Moment hierarchy for the transverse-field Ising antiferromagnet on an eight-coordinated trigonal net, J = (0.3, 1, 1), h = 1.2

Spins 1/2 with Pauli matrices X, Y, Z sit on an infinite eight-coordinated trigonal net. Its 3D cell has three sites (A1 to A3), and A1(0,0,1) is A1 shifted by (0,0,1) cells. Each cell's twelve bonds form three symmetry classes:
class 1, J₁ = 0.3: A1–A1(0,0,1), A2–A2(0,0,1), A3–A3(0,0,1) (making chains)
class 2, J₂ = 1: A1–A2(1,1,0), A1–A3, A2–A3(−1,−1,0) (making triangles)
class 3, J₃ = 1: A1–A2, A1–A2(1,0,−1), A1–A3(1,0,1), A1–A3(0,−1,−1), A2–A3, A2–A3(0,−1,1) (making separate nets)
H = Σ J ZᵢZⱼ − h Σ Xᵢ counts each bond once, with h = 1.2. Bound the ground-state energy per site, e.

Bounds and proved ranges are rounded outwards (lower ends down, upper ends up). Gaps and percentages come from the printed numbers.

Let z₁, z₂, z₃ be the means of ⟨ZZ⟩ over each class and x that of ⟨X⟩ over the sites. Then e = 0.3 z₁ + z₂ + 2z₃ − 1.2 x. Squares give a first bound. Products are symmetrized, so that anticommuting strings cancel, and a string outside H is bounded by ±1.
Call A1 site 0 and A1(0,0,1), A1(0,0,−1), A3, A2(1,1,0), A2, A2(1,0,−1), A3(1,0,1), A3(0,−1,−1) sites 1 to 8, with T₁ = Z₀Z₁+Z₀Z₂, T₂ = Z₀Z₃+Z₀Z₄, T₃ = Z₀Z₅+Z₀Z₆+Z₀Z₇+Z₀Z₈ and T₄ = X₀. For V = −2.3 − 0.1 T₁ − 0.3 T₂ − 0.4 T₃ + T₄,
  0 ≤ V² = 5.29 + 0.46 T₁ + 1.38 T₂ + 1.84 T₃ − 4.6 T₄ + 0.01 T₁² + 0.06 T₁T₂ + 0.08 T₁T₃ − 0.2 T₁T₄ + 0.09 T₂² + 0.24 T₂T₃ − 0.6 T₂T₄ + 0.16 T₃² − 0.8 T₃T₄ + T₄².
On average T₁ = 2z₁, T₂ = 2z₂, T₃ = 4z₃, T₄ = x, T₁² ≤ 4, T₁T₂ ≤ 4, T₁T₃ ≤ 8, T₁T₄ = 0, T₂² = 2 + 2z₂, T₂T₃ ≤ 6 + 2z₃, T₂T₄ = 0, T₃² ≤ 14 + 2z₂, T₃T₄ = 0 and T₄² = 1, so 0.92 z₁ + 3.26 z₂ + 7.84 z₃ − 4.6 x ≥ −11.07.
Multiplying by 25/98 gives e ≥ −2.82398 + R, with the remainder R = 0.06531 z₁ + 0.16837 z₂ − 0.02654 x (rounded away from zero). Since z₁ ≥ −1, z₂ ≥ −1 and x ≤ 1, R ≥ −0.26022. So e ≥ −3.0842.

Any state bounds e from above. These repeat a unit along the given cell vectors, perhaps with commuting or disjoint gates on top, so that interval arithmetic can evaluate them on the infinite lattice.
optimized unit | repeated by | e ≤
six unentangled spins | (1,0,1) (0,1,1) (0,0,2) | −1.7333
six spins with 24 commuting gates exp(−iθSᶻSᶻ), one a bond, in local axes | (1,0,1) (0,1,1) (0,0,2) | −1.7687
one 12-site cluster | (1,1,2) (1,0,−1) (0,1,−1) | −1.7504
one 12-site cluster joined by three 4-site gates | (1,2,1) (1,0,1) (0,0,2) | −1.7649

The matrix ⟨P†Q⟩ over any list of operators is positive semidefinite in every state. A ground state averaged over symmetries keeps its energy, so entries can be equated under translations and 6 point operations, and many vanish or coincide by spin symmetries and time reversal. Optimizing over the remaining entries, or moments, is a semidefinite program, whose dual certificate is verified in interval arithmetic. The list is centred on A1, with 1 included, and reach is the sum of an operator's sites' distances from the centre, in bonds. For example, with A1, A1(0,0,1), A3, A2 as sites 0 to 3, the matrix's real part includes
P \ Q | Z₀ | Z₁ | Z₂ | Z₃ | iY₀
Z₀ | 1 | z₁ | z₂ | z₃ | x
Z₁ | z₁ | 1 | ⟨Z₁Z₂⟩ | ⟨Z₁Z₃⟩ | 0
Z₂ | z₂ | ⟨Z₁Z₂⟩ | 1 | z₃ | 0
Z₃ | z₃ | ⟨Z₁Z₃⟩ | z₃ | 1 | 0
iY₀ | x | 0 | 0 | 0 | 1

rung | operators added (how many) | moments | e ≥ | relative gap to −1.7687 | uncertified z₁, z₂, z₃, x | seconds
1 | X, Y, Z to reach 1 (27); H's own bond strings to reach 1 (8) | 68 | −2.0718 | 17% | −0.80, −0.43, −0.43, 0.45 | <0.1
2 | X, Y, Z to reach 2 (129); H's own bond strings to reach 2 (12) | 405 | −1.9412 | 9.8% | −0.60, −0.32, −0.34, 0.63 | 0.2
3 | other Pauli strings on bonds to reach 1 (64) | 1092 | −1.8418 | 4.1% | −0.56, −0.29, −0.31, 0.63 | 0.9
4 | H's own bond strings to reach 4 (95); other Pauli strings on bonds to reach 2 (96) | 2952 | −1.8311 | 3.5% | −0.56, −0.30, −0.31, 0.62 | 8

Starting from rung 3's −1.8418, each group of operators is either dropped or extended by one shell, and the extensions' gains were used to choose rung 4:
operators | e ≥ if dropped | next reach (how many) | moments | e ≥ if extended
X, Y, Z | −1.9038 | 3 (375) | 3063 | −1.8367
H's own bond strings | −2.0123 | 3 (60) | 1911 | −1.8376
other Pauli strings on bonds | −1.9412 | 2 (96) | 1506 | −1.8334
Dropping H's own bond strings costs most, 0.1705 or 233% of that rung's gap. Of the extensions that were run, that of other Pauli strings on bonds gains most, 0.0084 or 11% of that rung's gap.

Rung 4 raises the −3.0842 worked out above to −1.8311, with a separate certificate that isn't printed. So −1.8311 ≤ e ≤ −1.7687, which is 0.0354 to 0.0978 below the unentangled state's −1.7333. Diagonalizing 15 sites with periods (1,1,−1) (1,0,2) (0,1,2) gives an uncertified −1.5409, which the upper bound rules out for the infinite lattice. Minimizing and maximizing a mean under rung 3 and e ≤ −1.7687 bounds it too.
symmetry-averaged mean | rung 4, uncertified | best trial state | proved range
z₁ | −0.562 | −0.587 | −0.784 to −0.189
z₂ | −0.297 | −0.293 | −0.334 to −0.024
z₃ | −0.308 | −0.295 | not run
x | 0.624 | 0.591 | 0.459 to 0.783
ZZ on A1–A2(1,0,0) (2 steps) | 0.267 | not run | 0.011 to 0.403
ZZ on A1–A3(0,0,1) (2 steps) | 0.267 | not run | −0.022 to 0.409
ZZ on A1–A1(1,0,0) (3 steps) | −0.536 | not run | −0.790 to 0.167
ZZ on A1–A1(0,1,0) (3 steps) | −0.545 | not run | not run

At other values of h, rung 3 and a state with commuting gates, its repeating unit and angles chosen afresh for each row, give these bounds, beside the rung's uncertified means:
h | e ≥ | e ≤ | relative gap | z₁ | z₂ | z₃ | x | ZZ on A1–A2(1,0,0)
0.45 | −1.4241 | −1.3983 | 1.8% | −0.76 | −0.33 | −0.33 | 0.46 | 0.33
0.7 | −1.5490 | −1.5036 | 3.0% | −0.67 | −0.32 | −0.33 | 0.53 | 0.31
0.95 | −1.6893 | −1.6283 | 3.7% | −0.61 | −0.31 | −0.32 | 0.59 | 0.29
1.45 | −2.0050 | −1.9237 | 4.2% | −0.51 | −0.28 | −0.30 | 0.67 | 0.24
1.7 | −2.1775 | −2.0928 | 4.0% | −0.46 | −0.26 | −0.29 | 0.71 | 0.22
2.2 | −2.5510 | −2.4739 | 3.1% | −0.33 | −0.22 | −0.25 | 0.79 | 0.15